When do the charges 1 and −1 bind the state (0,4,3)?

An electron in ℝ³ has H = −½Δ − 1/r_A + 1/r_B in atomic units, with A and B fixed R apart. In ξ = (r_A+r_B)/R and η = (r_B−r_A)/R, that state has axial angular momentum m = 3, no node in ξ and 4 nodes in η. We enclose the critical distance R* beyond which its energy E is negative.

Bounds are rounded outwards (lower ones down, upper ones up). Gaps and percentages come from the printed bounds, and the last table's shares are rounded down.

Far apart it is A's n = 8 parabolic state with n₁ = 0 and n₂ = 4, and E ≈ −1/128 + 1/R + 48/R², whose first two terms cancel at R = 128. By scaling, a level once bound stays so as R grows. At zero energy, 2r_Ar_B·H splits into X = −∂(ξ²−1)∂ + 9/(ξ²−1) and Y = −∂(1−η²)∂ + 9/(1−η²) − 2Rη. X is the hyperbolic plane's Laplacian, with the spectrum [¼, ∞). So there are infinitely many levels with 4 η nodes if Y's fifth eigenvalue β is under −¼, and none otherwise.
On series Σ (2l+1)uₗPₗ⁽³⁾(η) of associated Legendre functions, Y has the form Σ C(l+3,6)[(2l+1)(l²+l−2R)uₗ² + 2R(l+4)(uₗ−uₗ₊₁)²], C being a binomial. Dropping squares lowers every eigenvalue, setting coefficients to zero raises it, and the negative pivots of Gaussian elimination count a form's negative eigenvalues. Forms are shown rounded, but their pivots come from the exact ones.

Take R = 110, and drop the squares that reach l ≥ 15. Y + 0.25 leaves a tail ≥ 20.2 and this matrix:
l | diagonal | to l+1 | pivot
3 | 85.75 | −1540 | 85.8
4 | 1276 | −12320 | −26381
5 | 9317 | −55440 | 15070
6 | 46137 | −184800 | −157812
7 | 177188 | −508200 | 393591
8 | 567452 | −1219680 | −88731
9 | 1584429 | −2642640 | 1.83×10⁷
10 | 3972969 | −5285280 | 3.59×10⁶
11 | 9.134×10⁶ | −9909900 | 1.36×10⁶
12 | 1.955×10⁷ | −17617600 | −5.27×10⁷
13 | 39405366 | −29949920 | 4.53×10⁷
14 | 26450606 | – | 6.65×10⁶
With 4 negative pivots, β ≥ −0.25, so R* ≥ 110.

Take R = 150, and zero the coefficients with l ≥ 15. Y + 0.25 leaves this matrix:
l | diagonal | to l+1 | pivot
3 | 85.75 | −2100 | 85.8
4 | 1276 | −16800 | −50153
5 | 9317 | −75600 | 14945
6 | 46137 | −252000 | −336299
7 | 177188 | −693000 | 366019
8 | 567452 | −1663200 | −744635
9 | 1584429 | −3603600 | 5.30×10⁶
10 | 3972969 | −7207200 | 1.52×10⁶
11 | 9.134×10⁶ | −13513500 | −2.50×10⁷
12 | 1.955×10⁷ | −24024000 | 2.69×10⁷
13 | 39405366 | −40840800 | 1.79×10⁷
14 | 75459566 | – | −1.76×10⁷
With 5 negative pivots, β < −0.25, so R* < 150.

With R tuned, longer cuts close in on R*:
Legendre terms | R* ≥ | R* < | gap/R* | time
6 | 55.1 | none | – | 4 ms
9 | 79.3 | none | – | 6 ms
12 | 114 | 146 | 25% | 6 ms
15 | 126.7 | 128.8 | 1.6% | 7 ms
18 | 128.3894 | 128.3944 | 0.0039% | 10 ms
21 | 128.393548 | 128.393551 | 2.3×10⁻⁶% | 10 ms
The estimate 128 was 0.31% too small. Only the dipole moment matters, so for any pair ±q its critical value is between 326.3 and 326.4 debye, at 2.541746 debye to the atomic unit.

Past 128, separation at E < 0 encloses the energy:
R | E | share of −1/128, at least | large-R series
140 | [−0.000106, −0.000105] | 1.3% | 0.00178
170 | [−0.000991, −0.000990] | 12% | −0.000269
210 | [−0.00222, −0.00221] | 28% | −0.00196
260 | [−0.00334, −0.00333] | 42% | −0.00326
390 | [−0.00494, −0.00493] | 63% | −0.00493
640 | [−0.00614, −0.00613] | 78% | −0.00613